Young-diagram inequalities for an SU(3) strip with five sites, two squares and one pendant site per cell

For each n ∈ ℤ, the sites aₙ, bₙ, cₙ, dₙ and fₙ have three states (colours), P swaps two sites, and

H = Σₙ [P(aₙ, bₙ) + P(aₙ, cₙ) + P(cₙ, aₙ₊₁) + P(bₙ, dₙ) + P(dₙ, bₙ₊₁) + P(cₙ, dₙ) + P(dₙ, fₙ)].

Bound the ground-state energy per cell, e, in exact rationals.

Bounds and percentage ranges are rounded outwards (lower ends down, upper ends up), but values after ≈ are rounded to the nearest. The gap and percentages come from the printed bounds.

Averaged over n, let x = ⟨P(aₙ, bₙ)⟩, y = ⟨P(aₙ, cₙ) + P(cₙ, aₙ₊₁)⟩/2, z = ⟨P(bₙ, dₙ) + P(dₙ, bₙ₊₁)⟩/2, u = ⟨P(cₙ, dₙ)⟩ and v = ⟨P(dₙ, fₙ)⟩, so that e = x + 2y + 2z + u + v. A block here is two groups of sites, with one coupling inside each and one between them. The sum P(A) of all swaps in a group equals Σ(column − row) over the boxes of its Young diagram, which has at most three rows and is written by row lengths. The swaps across are P(A; B) = P(A ∪ B) − P(A) − P(B), and α⊗β → γ gives the diagrams of A, B and A ∪ B. A block's lowest level, averaged over its images under the lattice's symmetries, is a linear inequality on the means, and a linear program combines these.

Single bonds give x ≥ −1, y ≥ −1, z ≥ −1, u ≥ −1 and v ≥ −1, so e ≥ −1 − 2 − 2 − 1 − 1 = −7. Such blocks of three gain nothing in x, y, z, u and v alone.

Blocks of four sites:
- P(c₁, b₂, c₂; a₂) is least for [21]⊗[1] → [211], at −2 − 0 = −2, so x + 2y ≥ −2 (the last optimum had −3).
- P(a₁, d₁; b₁, c₁) is least for [11]⊗[2] → [211], at −2 + 1 − 1 = −2, tied with [2]⊗[11] → [211] and [2]⊗[2] → [22], so x + y + z + u ≥ −2 (was −4).
- P(a₁, d₁, a₂; c₁) is least for [21]⊗[1] → [211], at −2 − 0 = −2, so 2y + u ≥ −2 (was −3).
- P(b₁, f₁, b₂; d₁) is least for [21]⊗[1] → [211], at −2 − 0 = −2, so 2z + v ≥ −2 (was −3).
Then e = (1/3)(x + 2y) + (2/3)(x + y + z + u) + (1/3)(2y + u) + (2/3)(2z + v) + (1/3)v ≥ −2/3 − 4/3 − 2/3 − 4/3 − 1/3 = −13/3 ≈ −4.3333. An optimal point is x = −1/3, y = −5/6, z = −1/2, u = −1/3, v = −1.

Blocks of five sites:
- P(b₁, c₁, f₁, b₂; d₁) is least for [22]⊗[1] → [221], at −2 − 0 = −2, tied with [31]⊗[1] → [311], so 2z + u + v ≥ −2 (was −7/3).
Then e = (x + 2y) + (2z + u + v) ≥ −2 − 2 = −4. An optimal point is x = −1, y = −1/2, z = −1/2, u = 0, v = −1. Such blocks of six gain nothing in x, y, z, u and v alone.

All two-group blocks of up to six among seven consecutive sites (ordered a₁, b₁, c₁, d₁, f₁, a₂, …), with 21 unknowns, stay at −4.

From above, take products of antisymmetrized blocks. A swap is −1 inside one, and between blocks its mean is the chance of equal colours. Periods of 1 and 2 cells were searched.
- Single sites, repeated every cell: give colour 1 to a₁, d₁ and colour 2 to b₁, c₁, f₁. Then x = 0, y = 0, z = 0, u = 0 and v = 0, so e ≤ 0.
- Pairs, repeated every two cells: antisymmetrize a₁b₁ in colours {1, 2}, d₁f₁ in colours {2, 3}, a₂c₂ in colours {2, 3} and d₂f₂ in colours {2, 3}; give colour 1 to c₁, b₂. Then x = (−1 + 0)/2 = −1/2, y = (1/2 − 1 + 0 + 1/4)/4 = −1/16, z = (2×1/4 + 2×0)/4 = 1/8, u = (0 + 1/2)/2 = 1/4 and v = −1, so e ≤ −9/8 = −1.125.
- Up to three sites, repeated every two cells: antisymmetrize a₁c₁ in colours {1, 2}, b₁d₁f₁ in a singlet, a₂c₂ in colours {1, 3} and b₂d₂f₂ in a singlet. Then x = 1/3, y = (−2×1 + 2×1/4)/4 = −3/8, z = (−2×1 + 2×1/3)/4 = −1/3, u = 1/3 and v = −1, so e ≤ −7/4 = −1.75.

Numerically, weighted clusters of 9 sites certify e ≥ −3.546 (0.6 s for the best cluster tried), and a matrix-product state of bond dimension 32 certifies e ≤ −3.066 (7 s). The gap between the rational bounds −4 and −7/4 is 2.25, about 42% of the best upper bound's depth below the infinite-temperature energy of 7/3. By the numerical bounds, the rational lower bound's own error is 20 to 42% of that gap.

The matrix-product state has x = −0.324, y = −0.517, z = −0.315, u = −0.151 and v = −0.928 (uncertified).

With coupling J on the v bonds, e = x + 2y + 2z + u + Jv. The inequalities above give:

J | optimal x, y, z, u, v | e ≥
0 to 1 | 0, −1, −1, 0, 0 | −4
1 to 4 | −1, −1/2, −1/2, 0, −1 | −3 − J